Exactly solvable pieces for the spin-1/2 Heisenberg model on the staggered dimer square lattice, J = (1, 1/2, 3/4)

Spins 1/2 sit on the infinite staggered dimer square lattice. Its 2D cell has two sites (A1, A2), and A2(−1,1) is A2 shifted by (−1,1) cells. Each cell's four bonds form three symmetry classes:
class 1, J₁ = 1: A1–A2 (making dimers)
class 2, J₂ = 1/2: A1–A2(−1,1) (making dimers)
class 3, J₃ = 3/4: A1–A2(−1,0), A1–A2(0,1) (making chains)
H = Σ J Sᵢ·Sⱼ counts each bond once, with ħ = 1. Bound the ground-state energy per site, e.

Decimal bounds are rounded outwards (lower ones down, upper ones up). Gaps and percentages come from the printed numbers.

Let cₖ be the mean of ⟨S·S⟩ over class k. The classes have 1/2, 1/2 and 1 bonds per site, so e = (1/2)c₁ + (1/4)c₂ + (3/4)c₃. An operator inequality on a small piece, averaged over its symmetry copies, constrains c₁, c₂ and c₃ in any state. Minimizing e under such constraints gives a lower bound. A piece's sites are numbered as listed, and a sum of spins shares its letter with its quantum number.

Single bonds allow −3/4 ≤ c₁, c₂, c₃ ≤ 1/4, so e ≥ −9/8, with the optimum c = (−3/4, −3/4, −3/4).

Stars.
(a) On the three-arm star {A1, A2, A2(−1,0), A2(0,1)}, K = S₂+S₃+S₄ and T = S₁+K give S₁·K = (1/2)T(T+1) − (1/2)K(K+1) − 3/8, with minimum −5/4 at (K, T) = (3/2, 1) (next −3/4 at (1/2, 0), then 1/4 at (1/2, 1)). Its bonds 1–2 (class 1) and 1–3, 1–4 (class 3) give c₁ + 2c₃ ≥ −5/4, which the last optimum's −9/4 violates.
(b) The three-arm star {A1, A2, A2(−1,0), A2(−1,1)} has the levels of (a). Its bonds 1–2 (class 1), 1–4 (class 2) and 1–3 (class 3) give c₁ + c₂ + c₃ ≥ −5/4, which the last optimum's −9/4 violates.
By (a) and (b), e = (1/4)(c₁ + 2c₃) + (1/4)(c₁ + c₂ + c₃) ≥ −5/16 − 5/16 = −5/8, now at c = (−3/4, −1/4, −1/4).

Complete multipartite pieces.
(c) On the square {A1, A1(1,0), A2, A2(0,1)} (opposite corners first), K = S₁+S₂, L = S₃+S₄ and T = K+L give K·L = (1/2)T(T+1) − (1/2)L(L+1) − (1/2)K(K+1), with minimum −2 at (K, L, T) = (1, 1, 0) (next −1 at (1, 1, 1)). Its bonds 1–3 (class 1), 2–4 (class 2) and 1–4, 2–3 (class 3) give c₁ + c₂ + 2c₃ ≥ −2, which the last optimum's −3/2 satisfies.
They gain nothing, as c = (−3/4, −1/4, −1/4) still satisfies the one inequality kept for these pieces.

Trial states give upper bounds.
Put A2 down and A1 up in every cell. Then 1 of 1, 1 of 1 and 2 of 2 bonds are antiparallel, so c = (−1/4, −1/4, −1/4) and e ≤ −3/8 = −0.375.
On each antiparallel bond, with i up and j down, now apply exp(−2iθ SˣᵢSʸⱼ), and write s = sin θ, u = cos θ. These gates commute, and a partner of spin S shortens a site's mean spin by u^(2S). Summing 2S over a site's partners gives m = 4. With g = uᵐ⁻¹, a gated bond's ⟨S·S⟩ is multiplied by gᵢgⱼ + s(gᵢ + gⱼ):
  c₁ = −(1/4)u⁶ − (1/2)su³
  c₂ = −(1/4)u⁶ − (1/2)su³
  c₃ = −(1/4)u⁶ − (1/2)su³
At s = 0.27, c ≈ (−0.3197, −0.3197, −0.3197) and e ≤ −0.4795.
Or isolate the bond {A1, A2}, repeated in every cell. Rotation-averaged ground states make all other bonds vanish. So e ≤ (−3/4)/2 = −3/8 = −0.375.

Each row keeps the pieces above it, except in the last column. Gaps run from the exact fractions above to the −0.4795 of the gated state, relative to its magnitude.
pieces added | inequalities kept for these pieces (the strongest for each left side) | e ≥ | gap | e ≥ from these and single bonds
single bonds | 6 | −1.1250 | 135% | −1.1250
stars | 8 | −0.6250 | 30% | −0.6250
complete multipartite pieces | 1 | −0.6250 | 30% | −0.8750
The last column also rests on:
  for complete multipartite pieces, e = (1/4)c₁ + (1/4)c₃ + (1/4)(c₁ + c₂ + 2c₃) ≥ −3/16 − 3/16 − 1/2 = −7/8
Of the inequalities kept in all rows together, six aren't printed above, as no bound in the table needs them.

So −0.6250 ≤ e ≤ −0.4795. The gated state leaves slack 0.2909 in (a) and 0.2909 in (b). Multiplied by 1/4 and 1/4, that is 50% and 50% of the gap of 0.1455. With e ≤ −0.4795, the inequalities above force c₃ ≤ 0.041.

Varying J₂ alone also uses:
  c₁ + c₂ + 2c₃ ≥ −3/2, from equal weights on the four-arm star {A1, A2, A2(−1,0), A2(0,1), A2(−1,1)}
The bound is then a broken line:
J₂ | optimal c | e ≥
0 to 1 | (−3/4, −1/4, −1/4) | −9/16 − (1/8)J₂
1 to 2 | (−1/4, −3/4, −1/4) | −5/16 − (3/8)J₂